Pairing of 21 active neutrons in the orbits below ²⁰⁸Pb: quasi-spin bounds

Above a frozen core, the model keeps six levels (h9/2, f7/2, i13/2, p3/2, f5/2, p1/2) at ε = 0, 1.1, 1.8, 2.5, 2.8, 3.4 MeV, with room for 5, 4, 7, 2, 3, 1 time-reversed pairs. Of the 21 neutrons, one in i13/2 stays unpaired (seniority 1), and its fixed energy 1.8 is left out. With p_j pairs in level j, and S₊ = Σ S_j₊ creating a pair in any state,
H = 2.2 p₂ + 3.6 p₃ + 5 p₄ + 5.6 p₅ + 6.8 p₆ − G S₊S₋, G = 0.15 MeV.
Bound the lowest energy E in this sector.

Bounds are rounded outwards (lower ones down, upper ones up), and the terms that go into them to the safe side. Gaps come from the printed numbers, unless stated otherwise.

Blocking leaves Ω = 5, 4, 6, 2, 3, 1 places for 10 pairs. The levels are quasi-spins 5/2, 2, 3, 1, 3/2, 1/2, with S_j₊S_j₋ = p_j(Ω_j − p_j + 1). The Fermi sea p = (5, 4, 1, 0, 0, 0) gives E ≤ 12.4 − 0.15·(5·1 + 4·1 + 1·6) = 10.15. The total quasi-spin is ≤ 21/2, so its Casimir gives S₊S₋ ≤ 10·12 = 120 and E ≥ 12.4 − 0.15·120 = −5.6. The state φ that attains 120 fills each level to 10/21, and has energy (10/21)·64 − 18 ≤ 12.48.

Schur complement. The state φ draws 10 of 21 places without replacement, so its energy variance is (10·11/20)·[287.44/21 − (64/21)²] ≤ 24.199. Orthogonal to φ the quasi-spin is ≤ 19/2, so S₊S₋ ≤ 9·11 and H ≥ 12.4 − 0.15·99 = −2.45. With φ's energy rounded down, the lower root of (12.476 − E)(−2.45 − E) = 24.199 gives E ≥ −3.93.

Cauchy–Schwarz. With weights w = 0.23, 0.23, 0.29, 0.1, 0.12, 0.03 of sum 1, S₊S₋ ≤ Σ S_j₊S_j₋/w_j, so H ≥ Σ f_j(p_j) with convex f_j:
f₁ = −(0.15/0.23) p(6 − p), increments −3.26, −1.96, −0.65, 0.65, 1.96
f₂ = 2.2 p − (0.15/0.23) p(5 − p), increments −0.41, 0.90, 2.20, 3.50
f₃ = 3.6 p − (0.15/0.29) p(7 − p), increments 0.50, 1.53, 2.57, 3.60, 4.63, 5.67
f₄ = 5 p − (0.15/0.1) p(3 − p), increments 2.00, 5.00
f₅ = 5.6 p − (0.15/0.12) p(4 − p), increments 1.85, 4.35, 6.85
f₆ = 6.8 p − (0.15/0.03) p(2 − p), increments 1.80
The 10 smallest increments end at 1.85 (next: 1.96) and give p = (4, 2, 2, 0, 1, 1), so E ≥ −5.218 + 0.486 + 2.027 + 0 + 1.85 + 1.8 ≥ 0.94.

Two-level pieces. Write H as a sum of five pieces, each with one step of the spectrum and a share of G, so that E is at least the sum of their minima. With q pairs above level k, a piece is tridiagonal in q, for two quasi-spins that Perron–Frobenius makes maximal.
k | piece | quasi-spins | q | lowest ≥
1 | 2.2 q − 0.051 S₊S₋ | 5/2, 8 | 5 to 10 | 7.216
2 | 1.4 q − 0.057 S₊S₋ | 9/2, 6 | 1 to 10 | −1.057
3 | 1.4 q − 0.036 S₊S₋ | 15/2, 3 | 0 to 6 | −2.567
4 | 0.6 q − 0.0045 S₊S₋ | 17/2, 2 | 0 to 4 | −0.372
5 | 1.2 q − 0.0015 S₊S₋ | 10, 1/2 | 0 to 1 | −0.166
Piece 1 has diagonal (7.685, 9.426, 11.371, 13.52, 15.873, 18.43) and off-diagonal −0.051·(√330, √560, √648, 24, √350). Shifted by −7.216, its pivots are 0.469, 0.380, 0.321, 1.05, 7.23, 11 > 0.
Piece 4 has diagonal (−0.36, 0.2175, 0.813, 1.4265, 2.058) and off-diagonal −0.0045·(√320, √486, √480, √308). Shifted by 0.372, its pivots are 0.0120, 0.0495, 0.986, 1.79, 2.4 > 0.
Piece 5 has diagonal (−0.165, 1.0365) and off-diagonal −0.0015·(√110). Shifted by 0.166, its pivots are 0.00100, 0.96 > 0.
Summing all five, E ≥ 3.05.

Barta. No off-diagonal element of H is positive, so E is at least the least local energy Hψ/ψ of any ψ > 0. With the amplitude Π x_j^p_j on each placement of the 10 pairs, Hψ/ψ = Σ 2ε_j p_j − G[10 + (Σ p_j/x_j)(Σ (Ω_j − p_j) x_j)]. For x = 1, 0.71, 0.4, 0.27, 0.27, 0.23, the five lowest of the 573 fillings p and the highest are
(5, 4, 1, 0, 0, 0): 12.4 − 0.15·(10 + 13.134·3.58) ≥ 3.84
(5, 0, 5, 0, 0, 0): 18 − 0.15·(10 + 17.5·4.82) ≥ 3.84
(0, 0, 5, 2, 3, 0): 44.8 − 0.15·(10 + 31.019·8.47) ≥ 3.89
(0, 0, 4, 2, 3, 1): 48 − 0.15·(10 + 32.867·8.64) ≥ 3.90
(5, 3, 2, 0, 0, 0): 13.8 − 0.15·(10 + 14.226·3.89) ≥ 3.99
(1, 4, 1, 0, 3, 1): 36 − 0.15·(10 + 24.593·6.54) ≥ 10.37
So E ≥ 3.84.

The projected BCS state (S₁₊ + 0.51 S₂₊ + 0.3 S₃₊ + 0.19 S₄₊ + 0.16 S₅₊ + 0.12 S₆₊)¹⁰|blocked⟩/10! has a squared norm of about 0.0803, the t¹⁰ coefficient of (1 + t)⁵ (1 + 0.2601 t)⁴ (1 + 0.09 t)⁶ (1 + 0.0361 t)² (1 + 0.0256 t)³ (1 + 0.0144 t). It has ⟨p⟩ ≈ 4.40, 2.57, 2.19, 0.359, 0.399, 0.0785 and, from unrounded values, Σ 2ε_j⟨p_j⟩ ≤ 18.1065 and ⟨S₊S₋⟩ ≥ 83.482, so E ≤ 18.1065 − 0.15·83.482 ≤ 5.585. Barta's least and greatest local energies Hψ/ψ for a converged ψ > 0 (573 components, 50 ms) give 5.566 ≤ E ≤ 5.567, with ⟨p⟩ ≈ 4.41, 2.60, 2.17, 0.349, 0.394, 0.0801. That upper bound is a gain of 4.583 MeV on the sea, of which this projected state misses 0.39%.

The column G = 0.15 gives the gap from each lower bound above to 5.567, as a share of that gain. The other two use their own gains, and retuned, unrounded bounds.
method | G = 0.0375 | G = 0.15 | G = 0.6 | time
Casimir | 2733% | 244% | 35% | <1 ms
Schur | 3103% | 207% | 14% | <1 ms
Cauchy–Schwarz | 817% | 101% | 54% | 80 ms
two-level pieces | 334% | 55% | 2.7% | 0.1 s
Barta | 280% | 38% | 2.0% | 50 ms